A rotating quantum dot: 5 electrons (4 up, 1 down) with angular momentum 9 at coupling 1/4

In the 2D continuum and in oscillator units, 5 electrons (4 up, 1 down) have H = Σ (pᵢ² + rᵢ²)/2 + Σ 1/(4rᵢⱼ), with ten pairs. Bound the lowest energy E with total angular momentum 9.

Final and intermediate bounds are rounded outwards (lower ones down, upper ones up), with their coefficients rounded in the safe direction. Gaps come from the printed bounds.

1. No repulsion. Angular momentum 9 takes at least 9 quanta, so E ≥ 9 + 5 = 14.

2. A tangent. 1/r is convex in r², so 1/r ≥ 3/(2d) − r²/(2d³) for any d > 0, which leaves a solvable oscillator. The sum of rᵢⱼ² is the particle number times the sum of squared distances from the centre of mass, so only the relative modes soften, to a frequency Ω. Here Ω² = 1 − 1.25/d³ and the constant is 3.75/d. The 9 quanta cost 1 each in the centre of mass and Ω < 1 otherwise, so with zero-point motion the oscillators give at least 1 + 13Ω. At and near the optimized d:
d = 2.3: Ω = √(1 − 1.25/2.3³) ≥ 0.9472 and E ≥ 1 + 13·0.9472 + 3.75/2.3 ≥ 14.9440
d = 2.6: Ω = √(1 − 1.25/2.6³) ≥ 0.9637 and E ≥ 1 + 13·0.9637 + 3.75/2.6 ≥ 14.9704
d = 3.2: Ω = √(1 − 1.25/3.2³) ≥ 0.9807 and E ≥ 1 + 13·0.9807 + 3.75/3.2 ≥ 14.9209

3. The hyperradius. With ρ² = Σ rᵢⱼ²/5, convexity bounds the repulsion by g/ρ, where g = (1/4)·10^(3/2)/√5 ≥ 3.5355. States with exactly 9 quanta have densities ρʲexp(−ρ²) with j ≤ 25, so ⟨ρ⟩ ≤ Γ(27/2)/Γ(13) ≤ 3.5711, and the others lie at least 2 higher. By Bazley's projection, E ≥ 14 + min(3.5355/3.5711, 2) ≥ 14.9900.

4. A determinant. Fill the unit oscillator's orbitals, labelled by right and left circular quanta: (0,0) (1,0) (2,0) (3,0) for spin up; (3,0) for spin down. The pair distribution follows from the form factors ⟨a|e^(ik·r)|b⟩, quoted without e^(−x/2), where x = k²/2. Each mode contributes the Laguerre polynomial Lₙ(y) on the diagonal, and the squared modulus (m!/n!)y^(n−m)[Lₘ^(n−m)(y)]² between m < n quanta, with y = x/2. The squared form factors between different orbitals are x/2 for (0,0)(1,0); x²/8 for (0,0)(2,0); x³/48 for (0,0)(3,0); x − x²/2 + x³/16 for (1,0)(2,0); 3x²/8 − x³/8 + x⁴/96 for (1,0)(3,0); 3x/2 − 3x²/2 + x³/2 − x⁴/16 + x⁵/384 for (2,0)(3,0).
The diagonal form factors sum to 5 − 9x/2 + 7x²/8 − x³/24, whose square is 25 − 45x + 29x² − 199x³/24 + 73x⁴/64 − 7x⁵/96 + x⁶/576.
Exchange removes the sum of all squared moduli, 4 + 3x²/2 − x³/2 + 11x⁴/96 − x⁵/96 + x⁶/2304 (spin up) and 1 − 3x + 3x² − 7x³/6 + 13x⁴/64 − x⁵/64 + x⁶/2304 (spin down).
Halving the rest, Σ⟨e^(ik·rᵢⱼ)⟩ = (10 − 21x + 49x²/4 − 53x³/16 + 79x⁴/192 − 3x⁵/128 + x⁶/2304)e^(−x). By Fourier transformation, xʲe^(−x) adds to ⟨rˢ⟩ the Gaussian's value times (−s/2)(1 − s/2)…(j − 1 − s/2).
In Σ⟨1/rᵢⱼ⟩ the powers of x count as 1, 1/2, 3/4, 15/8, … times √(π/2), which gives (10 − 21/2 + 147/16 − 795/128 + 2765/1024 − 2835/4096 + 1155/16384)·√(π/2) ≤ 5.7090.
Its centre of mass isn't in the ground state, so the determinant is kept whole, with the oscillator energy 14, half of it kinetic.

5. The upper bound. Stretching that state by t gives ⟨H⟩ ≤ 7/t² + 7t² + 1.4273/t. At t = 1.025, E ≤ 15.4096.

Result: 14.9900 ≤ E ≤ 15.4096. Relative to the trial energy's rise above step 1, 1.4096, the gaps are 31.2% (tangent) and 29.8% (hyperradius).

The single tangent and the same determinant at other couplings, with gaps relative to the upper bound's rise above 14:
Coupling 0.05: 14.19574 ≤ 1 + 13·√(1 − 0.25/2.56³) + 0.75/2.56 ≤ E ≤ 7(1.005² + 1/1.005²) + 0.28545/1.005 ≤ 14.28473, a gap of 31.3%
Coupling 0.15: 14.5849 ≤ 1 + 13·√(1 − 0.75/2.6³) + 2.25/2.6 ≤ E ≤ 7(1.015² + 1/1.015²) + 0.85635/1.015 ≤ 14.8500, a gap of 31.2%
Coupling 0.375: 15.4504 ≤ 1 + 13·√(1 − 1.875/2.6³) + 5.625/2.6 ≤ E ≤ 7(1.04² + 1/1.04²) + 2.140875/1.04 ≤ 16.1017, a gap of 31.0%
Coupling 0.625: 16.3956 ≤ 1 + 13·√(1 − 3.125/2.7³) + 9.375/2.7 ≤ E ≤ 7(1.06² + 1/1.06²) + 3.568125/1.06 ≤ 17.4614, a gap of 30.8%
Coupling 1.25: 18.691 ≤ 1 + 13·√(1 − 6.25/2.8³) + 18.75/2.8 ≤ E ≤ 7(1.12² + 1/1.12²) + 7.13625/1.12 ≤ 20.733, a gap of 30.3%

Second case. 5 electrons (3 up, 2 down) have H = Σ (pᵢ² + rᵢ²)/2 + Σ 1/(4rᵢⱼ), with ten pairs.

1. No repulsion. As in the last case.

2. A tangent. As in the last case.

3. The hyperradius. As in the last case.

4. A determinant. Fill the unit oscillator's orbitals, labelled by right and left circular quanta: (0,0) (1,0) (2,0) for spin up; (2,0) (4,0) for spin down. The squared form factors between different orbitals are x/2 for (0,0)(1,0); x²/8 for (0,0)(2,0); x − x²/2 + x³/16 for (1,0)(2,0); 3x²/4 − x³/2 + 11x⁴/96 − x⁵/96 + x⁶/3072 for (2,0)(4,0).
The diagonal form factors sum to 5 − 9x/2 + x² − x³/12 + x⁴/384, whose square is 25 − 45x + 121x²/4 − 59x³/6 + 341x⁴/192 − 73x⁵/384 + 7x⁶/576 − x⁷/2304 + x⁸/147456.
Exchange removes the sum of all squared moduli, 3 + 3x²/4 − x³/8 + x⁴/64 (spin up) and 2 − 6x + 33x²/4 − 53x³/12 + 55x⁴/48 − 5x⁵/32 + 53x⁶/4608 − x⁷/2304 + x⁸/147456 (spin down).
Halving the rest, Σ⟨e^(ik·rᵢⱼ)⟩ = (10 − 39x/2 + 85x²/8 − 127x³/48 + 59x⁴/192 − 13x⁵/768 + x⁶/3072)e^(−x).
In Σ⟨1/rᵢⱼ⟩ the powers of x count as 1, 1/2, 3/4, 15/8, … times √(π/2), which gives (10 − 39/4 + 255/32 − 635/128 + 2065/1024 − 4095/8192 + 3465/65536)·√(π/2) ≤ 6.0503.
Its centre of mass isn't in the ground state, so the determinant is kept whole, with the oscillator energy 14, half of it kinetic.

5. The upper bound. Stretching that state by t gives ⟨H⟩ ≤ 7/t² + 7t² + 1.5126/t. At t = 1.027, E ≤ 15.4928.

Result: 14.9900 ≤ E ≤ 15.4928. Relative to the trial energy's rise above step 1, 1.4928, the gaps are 35.0% (tangent) and 33.7% (hyperradius).

The single tangent and the same determinant at other couplings, with gaps relative to the upper bound's rise above 14:
Coupling 0.05: 14.19574 ≤ 1 + 13·√(1 − 0.25/2.56³) + 0.75/2.56 ≤ E ≤ 7(1.005² + 1/1.005²) + 0.302515/1.005 ≤ 14.30171, a gap of 35.1%
Coupling 0.15: 14.5849 ≤ 1 + 13·√(1 − 0.75/2.6³) + 2.25/2.6 ≤ E ≤ 7(1.016² + 1/1.016²) + 0.907545/1.016 ≤ 14.9004, a gap of 35.0%
Coupling 0.375: 15.4504 ≤ 1 + 13·√(1 − 1.875/2.6³) + 5.625/2.6 ≤ E ≤ 7(1.04² + 1/1.04²) + 2.2688625/1.04 ≤ 16.2247, a gap of 34.8%
Coupling 0.625: 16.3956 ≤ 1 + 13·√(1 − 3.125/2.7³) + 9.375/2.7 ≤ E ≤ 7(1.07² + 1/1.07²) + 3.7814375/1.07 ≤ 17.6625, a gap of 34.6%
Coupling 1.25: 18.691 ≤ 1 + 13·√(1 − 6.25/2.8³) + 18.75/2.8 ≤ E ≤ 7(1.13² + 1/1.13²) + 7.562875/1.13 ≤ 21.114, a gap of 34.1%

Those upper bounds use this case's own determinant. H doesn't involve spin, so every level of the more polarized first case also occurs here, and its upper bounds carry over. At coupling 1/4 that improves 15.4928 to E ≤ 15.4096.